Quantum bond vibrations in an acyclic C₁₄H₁₆⁺ skeleton

In a Su–Schrieffer–Heeger model without Coulomb terms, 13 π electrons in all, each of spin ½, move on 14 carbon atoms, bonded along 1–2–3–4–5–6–7, 3–13–14, 4–9–10–11, 5–8, 9–12. The one-electron matrix h has −t on each of the 13 bonds, and each t is the coordinate of its own untruncated oscillator, with the potential (t − 1)²/κ and the quantum ω. In units of an unstrained bond's hopping, κ = 0.6 and ω = 0.05. Enclose the ground energy E, counted from the free oscillators' zero-point energy.

Bounds are rounded outwards (lower ones down, upper ones up), and both terms of a bond's energy are rounded so as to lower it. The tables' gaps come from the printed numbers.

At t = 1, det(x + h) = (x − 1)(x + 1)(x² − x − 1)(x² + x − 1)(x⁸ − 9x⁶ + 22x⁴ − 13x² + 1). The occupied Hückel levels are −2.305, −1.694, −1.618, −1.000, −0.853, −0.618, −0.300, the last singly, which give −16.476. A Lewis structure that doubles 1–2, 3–4, 5–8, 6–7, 9–12, 10–11, at t = 1.6, gives E ≤ −6·2.6 = −15.6.

At any geometry the electrons' energy is at least −tr|X| − μ, with X = h − μ, and tr|X| ≤ tr(A + XA⁻¹X)/2 for every matrix A > 0. That is quadratic in the t's, so H lies above a set of softened harmonic oscillators. For μ = 0 and a diagonal A, each atom adds −A/2. A bond gains −ct², with c the mean of 1/A on its two atoms, and its ground energy is −c/(1 − κc) + (ω/2)(√(1 − κc) − 1).
A = 2, as in McClelland's bound, gives E ≥ −14·1 − 13(0.7143 + 0.0041) = −23.3392. Better, take A = 1.5 on the six atoms with one bond, 2.1 on the four atoms with two bonds and 2.4 on the four atoms with three bonds:
four bonds of type 1–2: c = 4/7, 1 − κc = 23/35, energy −0.8696 − 0.0048
two bonds of type 1–3: c = 13/24, 1 − κc = 27/40, energy −0.8025 − 0.0045
four bonds of type 2–3: c = 25/56, 1 − κc = 41/56, energy −0.6098 − 0.0037
three bonds of type 3–3: c = 5/12, 1 − κc = 3/4, energy −0.5556 − 0.0034
So E ≥ −(6·1.5 + 4·2.1 + 4·2.4)/2 − 4·0.8744 − 2·0.807 − 4·0.6135 − 3·0.559 = −22.7426.

From above, relaxing the bonds to t = 1 + κp, with p the bond order, moves the levels to −3.03, −2.32, −2.24, −1.51, −1.34, −1.03, −0.49, at an elastic cost of 3.498. From the unrounded levels, that determinant gives E ≤ −19.933, and mixing in states with one phonon and one electron–hole pair gives E ≤ −19.951 (20 ms). The tables give upper minus lower bound relative to the upper bound's gain over Hückel, here 3.475. The choice A = |X|, with μ at the Fermi level, makes the inequality exact at one geometry, but here μ lies on the half-filled level, so |X| is singular. The first two rows are worked above, and the last bound is a separate certificate with a full matrix A.
A | E ≥ | gap
a number | −23.3392 | 98%
by number of bonds | −22.7426 | 80%
optimized (30 ms) | −20.153 | 5.8%

The optimized A leaves frequencies of 0.24, 0.33, 0.38, 0.39, 0.54, 0.66, 0.67, 0.76, 0.78, 0.80, 0.82, 0.84, 0.85 times ω. Against the determinant it loses 0.220, 44% of that in the potential's minimum and 56% in zero-point energy, while the phonon admixture gains 0.018. Uncertified:
bonds | relaxed t | mean t in the lower bound
1–2, 13–14 | 1.51 | 1.51
2–3, 3–13 | 1.28 | 1.27
3–4 | 1.33 | 1.33
4–5, 4–9 | 1.27 | 1.26
5–6, 9–10 | 1.21 | 1.21
5–8, 9–12 | 1.48 | 1.47
6–7, 10–11 | 1.56 | 1.56

one change | range of relaxed t | E ≥, optimized A | E ≤ | gap
ω = 0.03 | as above | −20.102 | −19.944 | 4.6%
ω = 0.3 | as above | −20.653 | −20.029 | 18%
ω = 0.5 | as above | −20.990 | −20.080 | 25%
ω = 1 | as above | −21.743 | −20.180 | 42%
κ = 0.1 | 1.04 to 1.09 | −17.108 | −17.049 | 10%
κ = 0.2 | 1.08 to 1.18 | −17.717 | −17.626 | 7.9%
κ = 0.3 | 1.11 to 1.28 | −18.325 | −18.204 | 7.0%
κ = 1.2 | 1.36 to 2.14 | −23.878 | −23.491 | 5.5%
κ = 1.5 | 1.41 to 2.44 | −25.778 | −25.279 | 5.7%